Uncertainty principles compared for a Coulomb potential with a 1/r⁶ core in four dimensions

A particle in four dimensions has H = −∇² + V with V = 1/(4r⁶) − 4/r (ħ²/2m = 1). E₀ is its lowest energy. Find which inequalities for the kinetic energy T bound E₀, and how well.

Bounds are rounded outwards (lower ones down, upper ones up). Gaps and percentages come from the rounded numbers as printed.

The ground state has no node, so work among radial states. Here ∇²ψ = ψ″ + 3ψ′/r, with weight r³.

The radial field r^q has divergence (q + 3)r^(q − 1), so Cauchy–Schwarz gives 4T⟨r^(2q)⟩ ≥ (q + 3)²⟨r^(q − 1)⟩². The power means ⟨r^k⟩^(1/k) grow with k.

Hardy, q = −1. T ≥ ⟨1/r²⟩, so H ≥ U = −4/r + 1/r² + 1/(4r⁶), and
  r⁶(U + 1000/361) = 1000r⁶/361 − 4r⁵ + r⁴ + 1/4 = (r − 19/20)²(1000r⁴/361 + 24r³/19 + 9r²/10 + 57r/100 + 1083/4000) + 9037/1600000 ≥ 0
gives E₀ ≥ −1000/361 > −2.78.

Coulomb, q = 0. With s = 1/⟨1/r⟩, T ≥ 9/(4s²), while ⟨1/r⟩ = 1/s and ⟨1/r⁶⟩ ≥ 1/s⁶. So ⟨H⟩ ≥ F = −4/s + 9/(4s²) + 1/(4s⁶), and
  s⁶(F + 128/75) = 128s⁶/75 − 4s⁵ + 9s⁴/4 + 1/4 = (s − 5/4)²(128s⁴/75 + 4s³/15 + s²/4 + 5s/24 + 25/192) + 143/3072 ≥ 0
gives E₀ ≥ −128/75 > −1.71.

Heisenberg, q = 1. With s = √⟨r²⟩, T ≥ 4/s². But ⟨1/r⟩ ≥ 1/s points the wrong way for −4/r, so the minimum of −4/s + 4/s² + 1/(4s⁶), about −0.9962, is not shown to be a bound. Numerically it lies above E₀.

Upper bound. The mean energy of any trial state is at least E₀. Take ψ = φ = r^(5/2) e^(−2r), so that ψ′/φ = 5/(2r) − 2. Averaging over the normalized φ², ⟨rⁿ⁺¹⟩/⟨rⁿ⟩ = (n + 9)/4, so ⟨1/r⁶⟩ = 64/315, ⟨1/r²⟩ = 2/7 and ⟨1/r⟩ = 1/2. Then
  kinetic = ⟨4 − 10/r + 25/(4r²)⟩ = 4 − 5 + 25/14 = 11/14
  potential = ⟨−4/r + 1/(4r⁶)⟩ = −2 + 16/315 = −614/315
and E₀ ≤ 11/14 − 614/315 = −733/630 < −1.16.

So −1.71 ≤ E₀ ≤ −1.16, a gap of 44% of the binding energy. Numerically (uncertified) E₀ ≈ −1.248. On the same scale the lower bounds −2.78 and −1.71 miss it by 123% and 37%, and the upper by 7.1%.